Consistent marginals for a spin-½ chain with XIX, XZ and ZX terms

Each site n ∈ ℤ has a spin ½, with Pauli matrices Xₙ, Yₙ, Zₙ, and

H = Σₙ [XₙXₙ₊₂ − XₙZₙ₊₁ − 0.25 ZₙXₙ₊₁].

Bound the ground-state energy per site, e, by requiring a cluster's density matrix to look translation invariant.

Gaps and percentages come from the printed, rounded numbers, unless stated otherwise.

On sites 1…4, sharing each term equally among its copies gives

K = (1/2) (X₁X₃ + X₂X₄) − (1/3) (X₁Z₂ + X₂Z₃ + X₃Z₄) − (1/12) (Z₁X₂ + Z₂X₃ + Z₃X₄),

whose translates add up to H. The lowest of the 16 levels of K is −1.3382. So e ≥ −1.339 (bounds are verified and rounded outwards). Averaged over translations, the true state has the same reduced density matrix (marginal) on sites 1, 2, 3 and on 2, 3, 4, and minimizing ⟨K⟩ under that condition raises the bound to −1.229. To see what matters, each row below requires one more operator to have the same mean on all its copies in the cluster. Each was picked for its gain and simplicity, from up to 13 tried at that step.

operator | copies' means in the previous optimal density matrix | e ≥ | part of the full gain so far
ZₙXₙ₊₁ | 0.43, −0.68, −0.43 | −1.240 | 90%
XₙXₙ₊₂ | −0.848, −0.805 | −1.229 | 100%

The multipliers of these conditions add terms that cancel between translates. Rounded, they give the certificate

K′ = X₂X₄ − 0.3 X₁Z₂ − 0.4 X₂Z₃ − 0.3 X₃Z₄ + 0.05 Z₂X₃ − 0.3 Z₃X₄.

The lowest of the 16 levels of K′ is −1.2334. So e ≥ −1.234. The last row's −1.229 uses the multipliers before rounding, in a separate certificate.

On sites 1…5, equal shares give −1.2632, and equal marginals on 1…4 and on 2…5 give −1.1667.

operator | copies' means in the previous optimal density matrix | e ≥ | part of the full gain so far | lost if only this row is dropped (from unrounded values)
ZₙXₙ₊₁ | 0.27, −0.66, −0.24, −0.67 | −1.1960 | 70% | 41%
XₙZₙ₊₁ | 0.44, 0.37, 0.43, 0.59 | −1.1786 | 88% | 4%
XₙXₙ₊₂ | −0.839, −0.864, −0.817 | −1.1701 | 96% | 7%
YₙYₙ₊₁ | −0.126, −0.111, −0.090, −0.059 | −1.1673 | 99% | 3%

Rounded, the multipliers of these conditions give

K″ = 0.48 X₁X₃ + 0.03 X₂X₄ + 0.49 X₃X₅ − 0.13 X₁Z₂ − 0.33 X₂Z₃ − 0.44 X₃Z₄ − 0.1 X₄Z₅ + 0.14 Z₁X₂ − 0.07 Z₂X₃ + 0.09 Z₃X₄ − 0.41 Z₄X₅ − 0.06 Y₁Y₂ + 0.01 Y₂Y₃ − 0.09 Y₃Y₄ + 0.14 Y₄Y₅.

The lowest of the 32 levels of K″ is −1.16851. So e ≥ −1.1686. The last row's −1.1673 uses the multipliers before rounding, and the full −1.1667 uses all the conditions, in separate certificates.

Matrix-product states of bond dimension χ give e ≤ −1.133 (χ = 2) and −1.136 (χ = 4 to 32). The best product state found has −1.1250, so the correlation energy is about 0.0110. The table's three lower bounds impose no condition, equal means for the terms of H, and equal marginals. The gap from the third to −1.136 is given relative to the correlation energy.

cluster | states | no condition | terms of H | marginals | gap | time
1, 2, 3 | 8 | −1.469 | −1.229 | −1.229 | 845% | 0.4 s
1…4 | 16 | −1.339 | −1.229 | −1.229 | 845% | 0.02 s
1…5 | 32 | −1.2632 | −1.1701 | −1.1667 | 279% | 0.04 s
1…6 | 64 | −1.244 | −1.1683 | −1.1667 | 279% | 0.1 s
1…7 | 128 | −1.216 | −1.152 | −1.150 | 127% | 3 s

Hence −1.150 ≤ e ≤ −1.136. The lower bound comes from the marginals on sites 1…7, by a separate certificate that is not printed. On sites 1…7, operators outside H close 13% of the gap left at −1.152.

uncertified mean | optimum on 4 spins | on 7 | trial state
XₙXₙ₊₂ | −0.843 | −0.851 | −0.872
XₙZₙ₊₁ | 0.514 | 0.397 | 0.351
ZₙXₙ₊₁ | −0.514 | −0.396 | −0.350

The optimum has entropy under 0.01 bits on sites 1…4 but 1.00 on 1, 2, 3, a drop that no translation-invariant state can have. On 1…7 the drop is 0.76 bits.

With coefficient g on O = ZₙXₙ₊₁, equal marginals within sites 1…6 and freshly optimized trial states with χ ≤ 16 give:

g | e ≥ | e ≤ | product state | gap | ⟨O⟩ at the optimum | in the trial state
−0.125 | −1.224 | −1.182 | −1.164 | 233% | −0.476 | −0.397
−0.25 | −1.1667 | −1.136 | −1.1250 | 279% | −0.430 | −0.350
−0.375 | −1.1164 | −1.0955 | −1.0896 | 354% | −0.373 | −0.298
−0.5 | −1.0739 | −1.0616 | −1.0590 | 473% | −0.304 | −0.243
−0.75 | −1.01742 | −1.01558 | −1.01539 | 968% | −0.145 | −0.124